Handy–Bessis bounds for the potential r³ + r⁴ (two dimensions, ℓ = 0)

A particle in two dimensions has H = p² + V(r), with V = r³ + r⁴ and ħ = 2m = 1. Its angular momentum is ℓ = 0. Bound the lowest level of this sector, E₀.

Bounds, including derived ones, are rounded outwards (lower ones down, upper ones up). Widths and widening factors come from the printed numbers.

The reduced radial function u obeys −u″ + Uu = Eu, with U = −0.25r⁻² + r³ + r⁴, and vanishes at the origin like √r. The lowest state has no node, so μₜ = ∫rᵗ Gu dr, with G = √r, are the moments of a positive measure. For a test function Gh, (H − E)Gh = GR with
  R = −h″ − r⁻¹h′ + (r⁴ + r³ − E)h.
At E = E₀, ∫GRu dr = 0. Taking h = rᵗ gives
  μₜ₊₄ + μₜ₊₃ − Eμₜ − t²μₜ₋₂ = 0
With μ₀ = 1, in terms of E, μ₁, μ₋₁, μ₂ and μ₃,
  μ₄ = E − μ₃
  μ₅ = −E + Eμ₁ + μ₋₁ + μ₃
  μ₆ = 4 + E − Eμ₁ − μ₋₁ + Eμ₂ − μ₃
  μ₇ = −4 − E + 9μ₁ + Eμ₁ + μ₋₁ − Eμ₂ + μ₃ + Eμ₃

Their Hankel matrix must be positive, also when weighted by r⁻¹. For instance,
  μ₂μ₄ − μ₃² = Eμ₂ − μ₂μ₃ − μ₃² ≥ 0
  μ₃μ₅ − μ₄² = −E² + Eμ₃ + Eμ₁μ₃ + μ₃μ₋₁ ≥ 0
Where that fails, some h has R > 0, which the integral above forbids at E₀. At E = −1,
  h = 1
  h′ = 0
  h″ = 0
  R = r⁴ + r³ + 1
R is positive for r > 0, term by term. As h > 0 too, the local energy E + R/h exceeds E, and E₀ > −1 (Barta).
At E = 3.7,
  h = r⁴ − 6r³ + 11r² − 3.4r − 5
  h′ = 4r³ − 18r² + 22r − 3.4
  h″ = 12r² − 36r + 22
  R = r⁸ − 5r⁷ + 5r⁶ + 7.6r⁵ − 12.1r⁴ + 17.2r³ − 56.7r² + 66.58r − 25.5 + 3.4r⁻¹
R is positive for r > 0, with minimum 0.20 at r ≈ 1.33. Here h changes sign at r ≈ 1.78. Kept only where h < 0, so that hR < 0, the test function is a trial state of energy below E, so E₀ < 3.7.
The table has the best bounds found as more moments are used, each with an exactly checked h. Diagonalization guides the search for E. The interval's width is relative to the first excitation energy in this sector, E₁ − E₀ ≈ 8.44.

moments up to | matrix size | E₀ | width | seconds
r⁴ | 3 | ≥ −0.1 | — | 0.05
r⁶ | 4 | ≥ 1.5 | — | 0.07
r⁸ | 5 | [2.48, 3.5] | 0.12 | 0.08
r¹⁰ | 6 | [2.85, 3.08] | 0.027 | 0.09
r¹² | 7 | [2.903, 2.946] | 0.0051 | 0.1
r¹⁴ | 8 | [2.9304, 2.940] | 0.0011 | 0.1
r¹⁶ | 9 | [2.9310, 2.93274] | 2.1×10⁻⁴ | 0.2
r²⁰ | 11 | [2.932387, 2.932442] | 6.5×10⁻⁶ | 0.3
r²⁴ | 13 | [2.9324323, 2.93243392] | 1.9×10⁻⁷ | 0.4

With moments up to r¹⁰: leaving out the matrix weighted by r⁻¹ widens the interval to [1.2, 3.20], by a factor of 8.7. Any positive factor may multiply both the measure and the test function, which changes the recursion. With moments up to r¹⁰, and factors scaled to the diagonalized state's size:

factor | E₀ | width
exp(−0.6r) | [2.76, 3.01] | 0.030
exp(−1.6r) | [2.83, 3.03] | 0.024
exp(−4r) | [2.69, 3.01] | 0.038
exp(−0.4r²) | [2.86, 2.943] | 0.0098
exp(−r²) | [2.9282, 2.948] | 0.0023
exp(−2r²) | [2.88, 3.05] | 0.020

With the factor exp(−r²),
  R = −h″ + (4r − r⁻¹)h′ + (r⁴ + r³ − 4r² + 4 − E)h
  μₜ₊₄ + μₜ₊₃ − 4μₜ₊₂ + [4(t + 1) − E]μₜ − t²μₜ₋₂ = 0
At E = 2.75,
  h = r⁴ − 10r³ + 30r² − 2r + 80
  h′ = 4r³ − 30r² + 60r − 2
  h″ = 12r² − 60r + 60
  R = r⁸ − 9r⁷ + 16r⁶ + 68r⁵ − 24.75r⁴ − 44.5r³ − 58.5r² + 79.5r − 20 + 2r⁻¹
R is positive for r > 0, with minimum 0.48 at r ≈ 0.790. Also h > 0, so E₀ > 2.75.
At E = 2.954,
  h = r⁴ − 0.3r³ − 2.2r² − 0.06r − 9
  h′ = 4r³ − 0.9r² − 4.4r − 0.06
  h″ = 12r² − 1.8r − 4.4
  R = r⁸ + 0.7r⁷ − 6.5r⁶ − 1.06r⁵ + 16.786r⁴ − 12.6738r³ + 0.0988r² + 2.39724r − 0.614 + 0.06r⁻¹
R is positive for r > 0, with minimum 0.047 at r ≈ 0.635. Here h changes sign at r ≈ 2.18, so E₀ < 2.954.

moments up to | E₀ with this factor | width | seconds
r⁴ | ≥ 1.9 | — | 0.04
r⁶ | [2.60, 3.9] | 0.15 | 0.06
r⁸ | [2.80, 2.948] | 0.018 | 0.07
r¹⁰ | [2.9282, 2.948] | 0.0023 | 0.08
r¹² | [2.9311, 2.9334] | 2.7×10⁻⁴ | 0.1
r¹⁴ | [2.93224, 2.93252] | 3.3×10⁻⁵ | 0.1
r¹⁶ | [2.932428, 2.932461] | 3.9×10⁻⁶ | 0.2
r²⁰ | [2.93243356, 2.93243399] | 5.1×10⁻⁸ | 0.3

Together, these bounds put E₀ in [2.93243356, 2.93243392].

Let E* be the lowest level for ℓ = 1. With test functions r^(3/2) exp(−r²) h,
  R = −h″ + (4r − 3r⁻¹)h′ + (r⁴ + r³ − 4r² + 8 − E)h
  μₜ₊₄ + μₜ₊₃ − 4μₜ₊₂ + [4(t + 2) − E]μₜ − t(t + 2)μₜ₋₂ = 0
  μ₄ = −8 + E + 4μ₂ − μ₃
  μ₅ = 8 − E − 12μ₁ + Eμ₁ + 3μ₋₁ − 4μ₂ + 5μ₃
  μ₆ = −32 + 5E + 12μ₁ − Eμ₁ − 3μ₋₁ + 4μ₂ + Eμ₂ − 9μ₃
At E = 6.44,
  h = r⁴ − 6r³ + 9r² − 3.5r + 13
  h′ = 4r³ − 18r² + 18r − 3.5
  h″ = 12r² − 36r + 18
  R = r⁸ − 5r⁷ − r⁶ + 29.5r⁵ − 8.94r⁴ − 54.36r³ + 10.04r² + 70.54r − 51.72 + 10.5r⁻¹
R is positive for r > 0, with minimum 0.25 at r ≈ 1.12. Also h > 0, so E* > 6.44.
At E = 6.7,
  h = r⁴ + 10r³ − 16.7r² − 0.6r − 51
  h′ = 4r³ + 30r² − 33.4r − 0.6
  h″ = 12r² + 60r − 33.4
  R = r⁸ + 11r⁷ − 10.7r⁶ − 57.3r⁵ + 32.5r⁴ + 84.4r³ + 24.69r² − 153.18r + 67.3 + 1.8r⁻¹
R is positive for r > 0, with minimum 0.16 at r ≈ 0.830. Here h changes sign at r ≈ 2.23, so E* < 6.7.
Moments up to r²⁰ put E* in [6.60530015, 6.60530076], and E* − E₀ in [3.67286623, 3.67286720].